Where are the electrons of Tm¹⁶⁺?

Tm¹⁶⁺ (iodine-like thulium) has 53 electrons and a fixed nucleus, with H = Σᵢ(−½∇ᵢ² − 69/rᵢ) + W (continuum, nonrelativistic, atomic units), where W sums 1/rᵢⱼ over 1378 pairs. Let n count the electrons within R of the nucleus. Bound ⟨n⟩ in an exact ground state, of energy E, for R = 0.03, 0.1, 0.31, 0.64 and 0.95 bohr.

Bounds are rounded outwards (lower ones down, upper ones up). The gap and percentages come from the printed numbers.

The Hartree–Fock determinant [Kr] 4d¹⁰ 4f⁷ ⁸S° gives E ≤ −12854. So for any number t, a lower bound L on H + tn gives, in the ground state, t⟨n⟩ ≥ L − E ≥ L + 12854. Smearing the 53 electrons to Gaussians of width s lowers their repulsion, and their difference from a screening charge (charges q shaped like exp(−r²/a²)) has a positive Coulomb energy. Dropping that square gives Onsager's inequality W ≥ Σᵢu(rᵢ) − D, with u(r) = maxₛ[Σq erf(r/√(a² + s²))/r − 1/(√(2π)s)] and D = ΣΣqq′/√(π(a² + a′²)). That leaves independent electrons, whose lowest levels we add up. At t = 0, (q, a) = (1.7, 0.021), (6.1, 0.062), (16, 0.16), (28.9, 0.45) gives D ≤ 4337.29 (the unrounded sum of self-energies near 54.9, 239, 638, 740 and cross terms near 179, 190, 123, 642, 438, 1092). At a few radii, with one term for each Gaussian and the smeared electron's self-energy last, adding the terms as rounded:

r | best s | u(r) | screened charge 69 − ru
0.01 | 0.015 | 71 + 107 + 112 + 72 − 27 = 335 | 65.7
0.02 | 0.017 | 60 + 104 + 112 + 72 − 23 = 325 | 62.5
0.05 | 0.026 | 32.8 + 86.3 + 107.9 + 72.1 − 15.3 = 283.8 | 54.8
0.1 | 0.040 | 17.0 + 57.6 + 97.4 + 71.0 − 10.0 = 233.0 | 45.7
0.2 | 0.068 | 8.5 + 30.4 + 71.7 + 67.3 − 5.9 = 172.0 | 34.6
0.5 | 0.15 | 3.40 + 12.20 + 31.96 + 49.94 − 2.66 = 94.84 | 21.6
1 | 0.36 | 1.70 + 6.10 + 15.99 + 28.49 − 1.11 = 51.17 | 17.8

Lower bounds on the filled levels of −½∇² − 69/r + u are 1s² −2059.68, 2s² −348.84, 2p⁶ −335.21, 3s² −90.35, 3p⁶ −83.92, 3d¹⁰ −71.62, 4s² −29.00, 4p⁶ −26.29, 4d¹⁰ −21.29, 4f⁷ −14.78, so E ≥ −8760.82 − 4337.29 ≥ −13099. That gap, 245 or 1.9% of the upper bound's size, gets divided by t, so t can't be small, while a large t distorts the atom.

The term tn is a barrier of radius R for t > 0, which bounds the count from below, and a well for t < 0, which bounds it from above. The screening is refitted each time. The table has the best t tried from a round series, and, if that gives information, a smaller and a larger one.

R | t | L | count
0.03 | 500 | −12127 | ≥ 1.4
0.03 | 1000 | −11259 | ≥ 1.5
0.03 | 2000 | −9900 | ≥ 1.4
0.03 | −500 | −14185 | ≤ 2.7
0.03 | −1000 | −15414 | ≤ 2.6
0.03 | −2000 | −18503 | ≤ 2.9
0.1 | 100 | −12177 | ≥ 6.7
0.1 | 200 | −11352 | ≥ 7.5
0.1 | 500 | −9642 | ≥ 6.4
0.1 | −100 | −14120 | ≤ 12.7
0.1 | −200 | −15261 | ≤ 12.1
0.1 | −500 | −19566 | ≤ 13.5
0.31 | 30 | −12269 | ≥ 19.5
0.31 | 70 | −11263 | ≥ 22.7
0.31 | 150 | −9954 | ≥ 19.3
0.31 | −20 | −13687 | ≤ 41.7
0.31 | −50 | −14651 | ≤ 36.0
0.31 | −100 | −16589 | ≤ 37.4
0.64 | 15 | −12454 | ≥ 26.6
0.64 | 30 | −11917 | ≥ 31.2
0.64 | 70 | −10730 | ≥ 30.3
0.64 | −700 | −49973 | ≤ 53.1 (no information)
0.95 | 15 | −12370 | ≥ 32.2
0.95 | 30 | −11756 | ≥ 36.6
0.95 | 70 | −10560 | ≥ 32.7
0.95 | −700 | −50179 | ≤ 53.4 (no information)

For the barrier of height 70 and radius 0.31, (q, a) = (1.9, 0.022), (6.9, 0.068), (11.3, 0.18), (32.6, 0.52) gives D ≤ 3614.62 and, per electron, the lower bounds 1s² −2022.49, 2s² −306.79, 2p⁶ −294.33, 3s² −57.15, 3p⁶ −49.88, 3d¹⁰ −35.51, 4s² −24.52, 4p⁶ −21.85, 4d¹⁰ −16.94, 4f⁷ −15.03, so H + tn ≥ −7647.97 − 3614.62 ≥ −11263. Hence ⟨n⟩ ≥ (−11263 + 12854)/70 ≥ 22.7. Keeping the screening of t = 0 would give only 20.9.

For the well of depth 50 and radius 0.31, (q, a) = (1.7, 0.021), (6, 0.061), (26.5, 0.19), (18.7, 0.41) gives D ≤ 5078.74 and, per electron, the lower bounds 1s² −2086.40, 2s² −376.50, 2p⁶ −362.64, 3s² −116.87, 3p⁶ −110.93, 3d¹⁰ −99.47, 4s² −28.22, 4p⁶ −25.63, 4f¹⁴ −21.56, 4d³ −21.43, so H + tn ≥ −9572.01 − 5078.74 ≥ −14651. Hence ⟨n⟩ ≤ (−14651 + 12854)/(−50) ≤ 36.0. Keeping the screening of t = 0 would give only 37.6.

Taking the best rows, and that the count lies between 0 and 53:

R | subshells with ⟨r⟩ < R | determinant's count | certified count | enclosed charge 69 − ⟨n⟩
0.03 | 1s | 2.0 | 1.5 to 2.6 | 66.4 to 67.5
0.1 | 1s 2s 2p | 9.6 | 7.5 to 12.1 | 56.9 to 61.5
0.31 | 1s 2s 2p 3s 3p 3d | 28.2 | 22.7 to 36.0 | 33.0 to 46.3
0.64 | 1s 2s 2p 3s 3p 3d 4s 4p 4d 4f | 45.8 | 31.2 to 53.0 | 16.0 to 37.8
0.95 | 1s 2s 2p 3s 3p 3d 4s 4p 4d 4f | 52.0 | 36.6 to 53.0 | 16.0 to 32.4

The intervals span 55%, 48%, 47%, 48% and 32% of the determinant's counts. On average at most 16.4 electrons lie beyond 0.95 bohr.